Interstitial ordering on the fcc lattice, with a hard core, V₂, V₃ and V₄

The infinite fcc lattice consists of the integer points (x, y, z) with x + y + z even, with metric R² = x² + y² + z². Each site has an occupation n = 0 or 1, and H = Σ V nᵢnⱼ, counting each pair once, with couplings labelled by symmetry class. No two particles may form a pair of class 1. The particles model guest atoms in the octahedral holes of an fcc host, ignoring any lower symmetry of the host.

class | R² | example | pairs per site
1 | 2 | (0,0,0) to (1,1,0) | 6
2 | 4 | (0,0,0) to (2,0,0) | 3
3 | 6 | (0,0,0) to (2,1,1) | 12
4 | 8 | (0,0,0) to (2,2,0) | 6

Bound the least energy per site E₀ at each filling θ from 0 to close packing, for (V₂, V₃, V₄) = (6, 1, 1), (6, 3, 2), (6, −1, 1), (8, −2, 3) and (12, −3, 13).

With spatial averages θ = ⟨n⟩ and P = ⟨nᵢnⱼ⟩, the energy per site is E = 3V₂P₂ + 12V₃P₃ + 6V₄P₄. An inequality that holds in every state of a small cluster can be averaged over all the cluster's symmetry images. That makes it a linear constraint on these moments in any configuration, periodic or not. Below, a, b, c, … are the values on a cluster's sites, in order, and brackets give the classes of their pairs. Coexisting domains of two structures attain the chord between their points (θ, E). Kanamori's method proves a chord to be E₀ by writing E minus the chord as a sum of nonnegative terms.

For (6, 1, 1), E = 18P₂ + 12P₃ + 6P₄. A search of periodic cells suggests these structures, with moments (θ, P₂, P₃, P₄):
I: the empty lattice; (0, 0, 0, 0); E = 0
II: particles only where 4x − y + 3z ≡ 0 mod 13 (13-site cell); (1/13, 0, 0, 0); E = 0
III: particles only where 3x − 2y − z ≡ 0 mod 7 (7-site cell); (1/7, 0, 1/28, 0); E = 3/7
IV: particles only where 3x + 5y − z ≡ 0 mod 12 (6-site cell); (1/6, 0, 1/18, 1/36); E = 5/6
V: particles only where 2x + z ≡ 0 mod 5 (5-site cell); (1/5, 1/15, 1/15, 0); E = 2
VI: particles only where 2x + z ≡ 0 mod 4 (4-site cell); (1/4, 1/6, 1/12, 1/12); E = 9/2

Chord I–II is exact, as E = 18P₂ + 12P₃ + 6P₄ ≥ 0.
On the 13-site cluster a (1,0,−1), b (0,1,−1), c (2,1,−1), d (1,2,−1), e (0,0,0), f (2,0,0), g (1,1,0), k (0,2,0), l (2,2,0), m (1,0,1), o (0,1,1), p (2,1,1), r (1,2,1) [36 pairs excluded; ad, am, bc, bo, cp, dr, ef, ek, fl, kl, mr, op in class 2; ak, al, ao, ap, bf, bl, bm, br, ce, ck, cm, cr, de, df, do, dp, ep, er, fo, fr, km, kp, lm, lo in 3; ar, bp, co, dm, el, fk in 4], the integer N = a+b+c+d+e+f+g+k+l+m+o+p+r has ⟨N⟩ = 13θ and ⟨N²⟩ = 13θ + 24P₂ + 48P₃ + 12P₄, so (N−1)(N−2) ≥ 0 gives L₁ = 1 − 13θ + 12P₂ + 24P₃ + 6P₄ ≥ 0.
Chord II–III is exact, as E − ((13/2)θ − 1/2) = (1/2)L₁ + 12P₂ + 3P₄ ≥ 0.
On the 5-site cluster a (0,0,0), b (2,0,0), c (0,2,0), d (2,2,0), e (1,1,2) [ab, ac, bd, cd in 2; ae, be, ce, de in 3; ad, bc in 4], N = a+b+c+d−e has ⟨N⟩ = 3θ and ⟨N²⟩ = 5θ + 8P₂ − 8P₃ + 4P₄, so N(N−1) ≥ 0 gives L₂ = θ + 4P₂ − 4P₃ + 2P₄ ≥ 0.
On the sites of L₁, N = a+b+c+d+e+f+2g+k+l+m+o+p+r has ⟨N⟩ = 14θ and ⟨N²⟩ = 16θ + 24P₂ + 48P₃ + 12P₄, so (N−2)(N−3) ≥ 0 gives L₃ = 1 − 9θ + 4P₂ + 8P₃ + 2P₄ ≥ 0.
Chord III–IV is exact, as E − (17θ − 2) = L₂ + 2L₃ + 6P₂ ≥ 0.
On the tetrahedron a (0,−1,−1), b (2,0,0), c (1,1,0), d (1,0,1) [bc, bd, cd excluded; ab, ac, ad in 3], N = b+c+d−a has ⟨N⟩ = 2θ and ⟨N²⟩ = 4θ − 6P₃, so N(N−1) ≥ 0 gives L₄ = θ − 3P₃ ≥ 0.
On a (1,0,−1), b (1,−1,0), c (0,0,0), d (2,0,0), e (1,1,0), f (1,0,1), g (0,1,1) [ab, ac, ad, ae, bc, bd, bf, ce, cf, cg, de, df, ef, eg, fg excluded; af, be, cd in 2; ag, bg, dg in 3], N = a+b+c+d+e+f+g has ⟨N⟩ = 7θ and ⟨N²⟩ = 7θ + 6P₂ + 6P₃, so (N−1)(N−2) ≥ 0 gives L₅ = 1 − 7θ + 3P₂ + 3P₃ ≥ 0.
Chord IV–V is exact, as E − (35θ − 5) = 3L₃ + 6L₄ + 2L₅ ≥ 0.
On the tetrahedron a (0,0,0), b (2,0,0), c (0,2,0), d (0,0,2) [ab, ac, ad in 2; bc, bd, cd in 4], N = b+c+d−a has ⟨N⟩ = 2θ and ⟨N²⟩ = 4θ − 6P₂ + 6P₄, so N(N−1) ≥ 0 gives L₆ = θ − 3P₂ + 3P₄ ≥ 0.
Chord V–VI is exact, as E − (50θ − 8) = 4L₄ + 8L₅ + 2L₆ ≥ 0.
On (0,0,0), (2,0,0), (0,2,0) [ab, ac in 2; bc in 4], (b+c−a)(b+c−a−1) ≥ 0 gives L₇ = θ − 2P₂ + P₄ ≥ 0.
On the tetrahedron a (0,0,0), b (2,2,0), c (1,0,1), d (0,1,1) [ac, ad, cd excluded; bc, bd in 3; ab in 4], N = a−b+c+d has ⟨N⟩ = 2θ and ⟨N²⟩ = 4θ − 4P₃ − 2P₄, so N(N−1) ≥ 0 gives L₈ = θ − 2P₃ − P₄ ≥ 0.
Also 1/4 − θ = (1/4)L₅ + (3/8)L₇ + (3/8)L₈, so VI is close-packed.

So at chemical potential μ the ground state has θ = 1/13 for 0 < μ < 13/2, θ = 1/7 for 13/2 < μ < 17, θ = 1/6 for 17 < μ < 35 and θ = 1/5 for 35 < μ < 50. A linear program at fixed θ also bounds E₀, starting from the range that the one-site moment leaves each term alone (Fréchet's inequalities). The table gives its bound at the θ of II, III, IV, V and VI as larger clusters are admitted, and the worst gap there, relative to |E| = 9/2 of VI.

θ | 1/13 | 1/7 | 1/6 | 1/5 | 1/4 | gap
each term alone (Fréchet) | 0 | 0 | 0 | 0 | 0 | 100%
plus L on ≤ 3 sites | 0 | 0 | 0 | 0 | 0 | 100%
plus L on ≤ 4 sites | 0 | 0 | 0 | 0 | 0 | 100%
plus L on ≤ 5 sites | 0 | 0 | 0 | 0 | 0 | 100%
plus L on ≤ 7 sites | 0 | 0 | 17/24 | 2 | 9/2 | 9.5%
plus L on ≤ 13 sites | 0 | 3/7 | 5/6 | 2 | 9/2 | 0

For (6, 3, 2), E = 18P₂ + 36P₃ + 12P₄. The candidates are:
I: θ = 0, E = 0
II: θ = 1/13, E = 0
III: θ = 1/7, E = 9/7
V: θ = 1/5, E = 18/5
VI: θ = 1/4, E = 7

Chord I–II is exact, as E = 18P₂ + 36P₃ + 12P₄ ≥ 0.
Chord II–III is exact, as E − ((39/2)θ − 3/2) = (3/2)L₁ + 3P₄ ≥ 0.
Chord III–V is exact, as E − ((81/2)θ − 9/2) = (9/2)L₃ + 3P₄ ≥ 0.
On the centred hexagon a (0,1,−1), b (1,2,−1), c (0,0,0), d (1,1,0), e (2,2,0), f (1,0,1), g (2,1,1) [ab, ac, ad, bd, be, cd, cf, de, df, dg, eg, fg excluded; ae, af, bc, bg, cg, ef in 3; ag, bf, ce in 4], N = a+b+c+d+e+f+g has ⟨N⟩ = 7θ and ⟨N²⟩ = 7θ + 12P₃ + 6P₄, so (N−1)(N−2) ≥ 0 gives L₉ = 1 − 7θ + 6P₃ + 3P₄ ≥ 0.
Chord V–VI is exact, as E − (68θ − 10) = 2L₄ + 6L₅ + 4L₉ ≥ 0.
So θ = 1/13 for 0 < μ < 39/2, θ = 1/7 for 39/2 < μ < 81/2 and θ = 1/5 for 81/2 < μ < 68. At θ = 1/4 the linear program's bound, with Fréchet's inequalities always kept, drops from 7 to 47/8 without L₅. No other single L matters there.

For (6, −1, 1), E = 18P₂ − 12P₃ + 6P₄. The candidates are:
I: θ = 0, E = 0
IV: θ = 1/6, E = −1/2
V: θ = 1/5, E = 2/5
VI: θ = 1/4, E = 5/2

Chord I–IV is exact, as E + 3θ = 3L₂ + 6P₂ ≥ 0.
Chord IV–V is exact, as E − (27θ − 5) = 3L₃ + 14L₄ + 2L₅ ≥ 0.
Chord V–VI is exact, as E − (42θ − 8) = 12L₄ + 8L₅ + 2L₆ ≥ 0.
So θ = 1/6 for −3 < μ < 27 and θ = 1/5 for 27 < μ < 42. At θ = 1/4 the linear program's bound drops from 5/2 to 11/8 without L₅. No other single L matters there.

For (8, −2, 3), E = 24P₂ − 24P₃ + 18P₄. The candidates are:
I: θ = 0, E = 0
III: θ = 1/7, E = −6/7
IV: θ = 1/6, E = −5/6
V: θ = 1/5, E = 0
VI: θ = 1/4, E = 7/2

Chord I–III is exact, as E + 6θ = 6L₂ + 6P₄ ≥ 0.
On a (0,0,0), b (2,0,0), c (1,1,0), d (0,2,0), e (2,2,0), f (1,0,1), g (0,1,1), k (2,1,1), l (1,2,1), m (0,0,2), o (2,0,2), p (1,1,2), r (0,2,2), s (2,2,2), add these lines, whose means follow the arrows:
  c + f + g + k + l + p → 6θ
  ab + ad + am + be + bo + de + dr + es + mo + mr + os + rs − 2(cp + fl + gk) → 6P₂
  −(ak + al + ap + bg + bl + bp + cm + co + cr + cs + df + dk + dp + ef + eg + ep + fr + fs + go + gs + km + kr + lm + lo) → −24P₃
  ae + ao + ar + bd + bm + bs + dm + ds + eo + er + ms + or → 12P₄
Over 355 allowed states the least sum is 0, so L₁₀ = θ + P₂ − 4P₃ + 2P₄ ≥ 0.
Chord III–IV is exact, as E − (θ − 1) = L₃ + 8L₁₀ + 12P₂ ≥ 0.
Chord IV–V is exact, as E − (25θ − 5) = L₄ + 5L₅ + 9L₁₀ ≥ 0.
Chord V–VI is exact, as E − (70θ − 14) = 22L₄ + 14L₅ + 6L₆ ≥ 0.
So θ = 1/7 for −6 < μ < 1, θ = 1/6 for 1 < μ < 25 and θ = 1/5 for 25 < μ < 70. At θ = 1/4 the linear program's bound drops from 7/2 to 2 without L₅. No other single L matters there.

For (12, −3, 13), E = 36P₂ − 36P₃ + 78P₄. The candidates are:
I: θ = 0, E = 0
III: θ = 1/7, E = −9/7
V: θ = 1/5, E = 0
VI: θ = 1/4, E = 19/2

Chord I–III is exact, as E + 9θ = 9L₁₀ + 27P₂ + 60P₄ ≥ 0.
Chord III–V is exact, as E − ((45/2)θ − 9/2) = (9/2)L₃ + 18L₁₀ + 33P₄ ≥ 0.
Chord V–VI is exact, as E − (190θ − 38) = 50L₄ + 38L₅ + 26L₆ ≥ 0.
So θ = 1/7 for −9 < μ < 45/2 and θ = 1/5 for 45/2 < μ < 190. At θ = 1/4 the linear program's bound drops from 19/2 to 29/4 without L₅. No other single L matters there.

The searches whose results were kept took 0.1 s, with candidate clusters and inequalities already listed.